Replacing the long-range repulsion in a 12-dot piece of the triangular lattice by a short-range lower bound

The dots, with one orbital each, lie on a triangular grid:

   1   2   3
 4   5   6   7   8
   9      10
        11  12

The 19 nearest-neighbour bonds are 1–2–3, 4–5–6–7–8, 10–11–12, 1–4, 1–5, 2–5, 2–6, 3–6, 3–7, 4–9, 5–9, 6–10, 7–10 and 10–12. The Hamiltonian is H = −t Σ hᵢⱼ + U Σ nᵢ↑nᵢ↓ + Σ Vᵢⱼnᵢnⱼ, where hᵢⱼ = Σσ (c†ᵢσ cⱼσ + h.c.) hops along a bond. Here t = 1 and U = 8, so energies are in units of t. The last sum has each pair of dots once. At r spacings apart, Vᵢⱼ is 3/r rounded to 0.01.

E₀ is the lowest energy of this finite extended Hubbard model with three electrons. How much of the repulsion can a short-range model keep, while staying below it as an operator?

Bounds are rounded outwards (lower ones down, upper ones up), and the uniform repulsion W is rounded down. Errors come from the printed numbers.

Up to one-body terms the repulsion is ½Σᵢⱼ Vᵢⱼnᵢnⱼ, with Vᵢᵢ = U. Some of its rows are:
dot 1: 8.00, 3.00, 1.50, 3.00, 3.00, 1.73, 1.13, 0.83, 1.73, 1.13, 1.00, 0.83
dot 2: 3.00, 8.00, 3.00, 1.73, 3.00, 3.00, 1.73, 1.13, 1.50, 1.50, 1.13, 1.00
dot 3: 1.50, 3.00, 8.00, 1.13, 1.73, 3.00, 3.00, 1.73, 1.13, 1.73, 1.13, 1.13
dot 4: 3.00, 1.73, 1.13, 8.00, 3.00, 1.50, 1.00, 0.75, 3.00, 1.13, 1.13, 0.87
dot 5: 3.00, 3.00, 1.73, 3.00, 8.00, 3.00, 1.50, 1.00, 3.00, 1.73, 1.50, 1.13
dot 6: 1.73, 3.00, 3.00, 1.50, 3.00, 8.00, 3.00, 1.50, 1.73, 3.00, 1.73, 1.50

Put xᵢ = nᵢ − ρᵢ, with ρ = (0.27, 0.26, 0.24, 0.31, 0.3, 0.26, 0.24, 0.06, 0.15, 0.28, 0.28, 0.35) rounded from the density of H's numerical ground state, so that Σxᵢ = 0; all eigenvalues below are on such neutral vectors. If V − W is positive semidefinite on them, dropping ½x·(V − W)x can only lower the energy. This is Onsager's argument, and it leaves the repulsion W and a one-body potential. The simpler model's ground state, tried in the full H, also gives an upper bound. A uniform on-site W can be as large as V's least eigenvalue, 3.899, whose charge pattern is (0.05, 0.17, −0.40, 0.08, −0.44, 0.46, 0.30, −0.09, 0.12, −0.50, 0.12, 0.14). With W = 3.89, the dropped term's mean in H's numerical ground state is spread over V's eigenvectors as follows.

eigenvalue v | ⟨x²⟩ along it | ½(v − 3.89)⟨x²⟩
3.899 | 0.2665 | 0.001
3.941 | 0.2455 | 0.006
4.205 | 0.2654 | 0.042
4.429 | 0.2354 | 0.063
4.905 | 0.3111 | 0.158
5.268 | 0.2181 | 0.150
5.598 | 0.2297 | 0.196
6.542 | 0.1981 | 0.263
7.432 | 0.1208 | 0.214
9.755 | 0.1028 | 0.301
12.039 | 0.0682 | 0.278

A small semidefinite program then chooses, for each of two ranges, a W that is positive semidefinite on neutral vectors and makes that mean nearly least, and V − W ⪰ 0 is checked exactly after rounding. The table has each entry where some W isn't 0.

dot or pair | V | W on-site | W up to one bond
1 | 8.00 | 3.93 | 5.55
2 | 8.00 | 3.79 | 5.61
3 | 8.00 | 3.96 | 5.91
4 | 8.00 | 4.32 | 6.21
5 | 8.00 | 3.99 | 5.71
6 | 8.00 | 3.74 | 5.74
7 | 8.00 | 3.55 | 5.46
8 | 8.00 | 5.14 | 5.52
9 | 8.00 | 4.02 | 5.90
10 | 8.00 | 3.73 | 5.67
11 | 8.00 | 4.78 | 6.11
12 | 8.00 | 4.80 | 6.50
1–2 | 3.00 | 0 | 0.86
1–4 | 3.00 | 0 | 1.01
1–5 | 3.00 | 0 | 0.88
2–3 | 3.00 | 0 | 1.09
2–5 | 3.00 | 0 | 0.87
2–6 | 3.00 | 0 | 0.98
3–6 | 3.00 | 0 | 1.04
3–7 | 3.00 | 0 | 0.99
4–5 | 3.00 | 0 | 1.18
4–9 | 3.00 | 0 | 1.33
5–6 | 3.00 | 0 | 0.93
5–9 | 3.00 | 0 | 1.16
6–7 | 3.00 | 0 | 0.94
6–10 | 3.00 | 0 | 0.92
7–8 | 3.00 | 0 | 0.88
7–10 | 3.00 | 0 | 0.87
10–11 | 3.00 | 0 | 1.13
10–12 | 3.00 | 0 | 1.27
11–12 | 3.00 | 0 | 1.62

Each interacting model's energy is certified by Cholesky factorization in every spin sector, in about 0.04 s. The best determinant found gives −3.742, which is 0.282 above the last row's upper bound. Errors are measured from that bound, as shares of this correlation energy.

W | largest eigenvalue of V − W | dropped term's mean in H's state | Σ⟨nᵢ↑nᵢ↓⟩ in the simpler model | E₀ ≥ | E₀ ≤ | lower bound's error
none (Hartree) | 12.04 | 6.072 | 0.28 | −11.293 | −1.158 | 2578%
uniform on-site | 8.15 | 1.672 | 0.07 | −5.996 | −3.540 | 699%
on-site | 7.89 | 1.442 | 0.08 | −5.721 | −3.677 | 602%
up to one bond | 3.75 | 0.406 | 0.04 | −4.454 | −3.995 | 152%
all of V | 0.00 | 0.000 | 0.04 | −4.025 | −4.024 | –

Cutting V off in the fluctuations x, while keeping the one-body potential, isn't safe. Taking U alone or U and the bonds' Vᵢⱼ as W leaves least eigenvalues of −4.10 and −4.48 in V − W, and gives energies of about −1.151 and −3.736, both above E₀.